Bounds on the spin states of a dimer of σ-bonded four-orbital ions with eight electrons

The cluster has eight orbitals and eight electrons, with model parameters in eV:
- ions A and B: orbitals σ, a, b and c at ε = 0, with σ raised by 0.3; U = 2, J = 0.3
Each atom has Σ εᵢnᵢ + U Σ nᵢ↑nᵢ↓, plus Kanamori's (U − 5J/2)nᵢnⱼ − 2J Sᵢ·Sⱼ + J(c†ᵢ↑c†ᵢ↓cⱼ↓cⱼ↑ + h.c.) for each pair of its orbitals. The hopping −t Σσ (c†ᵢσ cⱼσ + h.c.) has t = 0.4 for A(σ)–B(σ).

E(S) is this finite model's lowest energy with total spin S, measured from 13.8 eV, the rounded minimum without hopping. Which spin is lowest, and how much of the Hilbert space does a proof need?

Bounds are rounded outwards (lower ones down, upper ones up, after a tiny safety margin that can shift even round values). Differences and percentages come from the printed numbers, and those marked ≤ are rounded up.

Write n(s) for an atom with n electrons and spin s. The atomic multiplets used below are
- A and B: 3(3/2) at 3.3; 3(1/2) at 4.2; 4(2) at 6.9; 4(1) at 8.1; 4(0) at 8.7; 5(3/2) at 13.4; 5(1/2) at 14.3

Sort the states of spin S into classes by the multiplet on each atom, merging classes that differ by a symmetry of the bond pattern. If a state's parts have lengths xₖ, then ⟨H⟩ ≥ Σ fₖxₖ² − 2Σ τₖₗxₖxₗ, where fₖ is class k's atomic energy and τₖₗ, for l < k, is the norm of the hopping between two classes. So this comparison matrix's lowest eigenvalue bounds E(S) from below. H also conserves the parity of the electron count in each of {A(σ), B(σ)}, A(a), A(b), A(c), B(a), B(b) and B(c), so each parity sector can have its own matrix, and E(S) is at least the least of their bounds. Numerically a lowest state lies in (even, odd, odd, odd, odd, odd, odd) for S = 0 and 3. There the matrix has five classes for S = 0 and three classes for S = 3.

class | A B | f | τ to earlier rows, S = 0 | τ to earlier rows, S = 3 | x² at the bound, S = 0 | true weight
1 | 4(2) 4(2) | 0 | – | – | 0.954 | 0.954
2 | 4(2) 4(1) | 1.2 | no such state | – | – | –
3 | 4(1) 4(1) | 2.4 | – | no such state | 0.002 | 0.002
4 | 5(3/2) 3(3/2) | 2.9 | 0.632 to 1, 0.490 to 3 | 0.400 to 1, 0.693 to 2 | 0.044 | 0.044
5 | 4(0) 4(0) | 3.6 | – | no such state | <10⁻⁵ | <10⁻⁵
6 | 5(1/2) 3(1/2) | 4.7 | 0.693 to 3, 0.400 to 5 | no such state | 0.00004 | <10⁻⁵

With their entries unrounded, the matrices' lowest eigenvalues are at least −0.1362 and −0.0620. Next, keep all states below a cut in f. Alone they give an upper bound. Keeping their coupling to the rest, whose own block is replaced by floors from its comparison matrix, gives a lower bound. For S = 0 the cuts keep 1 and 126 of 1764 states. The last row is a verified diagonalization, and the others took 76 s in all.

method | E(0) | E(1) | E(2) | E(3)
classes by charge alone | ≥ −0.230 | ≥ −0.230 | ≥ −0.230 | ≥ −0.227
classes by multiplet | ≥ −0.137 | ≥ −0.126 | ≥ −0.102 | ≥ −0.062
classes by multiplet and parity | ≥ −0.137 | ≥ −0.126 | ≥ −0.102 | ≥ −0.062
cut at 1 eV | [−0.137, 0.001] | [−0.126, 0.001] | [−0.102, 0.001] | [−0.062, 0.001]
cut at 3 eV | [−0.136, −0.135] | [−0.125, −0.124] | [−0.102, −0.101] | [−0.062, −0.061]
all states | [−0.1360, −0.1359] | [−0.1248, −0.1247] | [−0.1012, −0.1011] | [−0.0620, −0.0619]

For S = 0 the multiplet bound in the sector shown misses by at most 0.0003 eV. The ground state is a singlet, as the same diagonalization puts the spins not shown at or above −0.01 eV, and the triplet is 11.1 to 11.3 meV higher. Given its upper bound, the rows down to classes by multiplet already exclude the other spins shown.

With every hopping scaled, the bound by multiplet and parity and a numerical eigenvector give these brackets.

factor | E(0) | E(1) | E(2) | E(3) | width/|E(0)|
0.25 | [−0.00862, −0.00861] | [−0.00777, −0.00776] | [−0.00606, −0.00605] | [−0.00348, −0.00347] | ≤0.12%
0.5 | [−0.03438, −0.03436] | [−0.03111, −0.03109] | [−0.02446, −0.02444] | [−0.01421, −0.01420] | ≤0.06%
1.5 | [−0.3017, −0.2999] | [−0.2853, −0.2802] | [−0.2437, −0.2369] | [−0.15900, −0.15899] | 0.60%
2 | [−0.5250, −0.5179] | [−0.515, −0.492] | [−0.466, −0.434] | [−0.32542, −0.32541] | 1.4%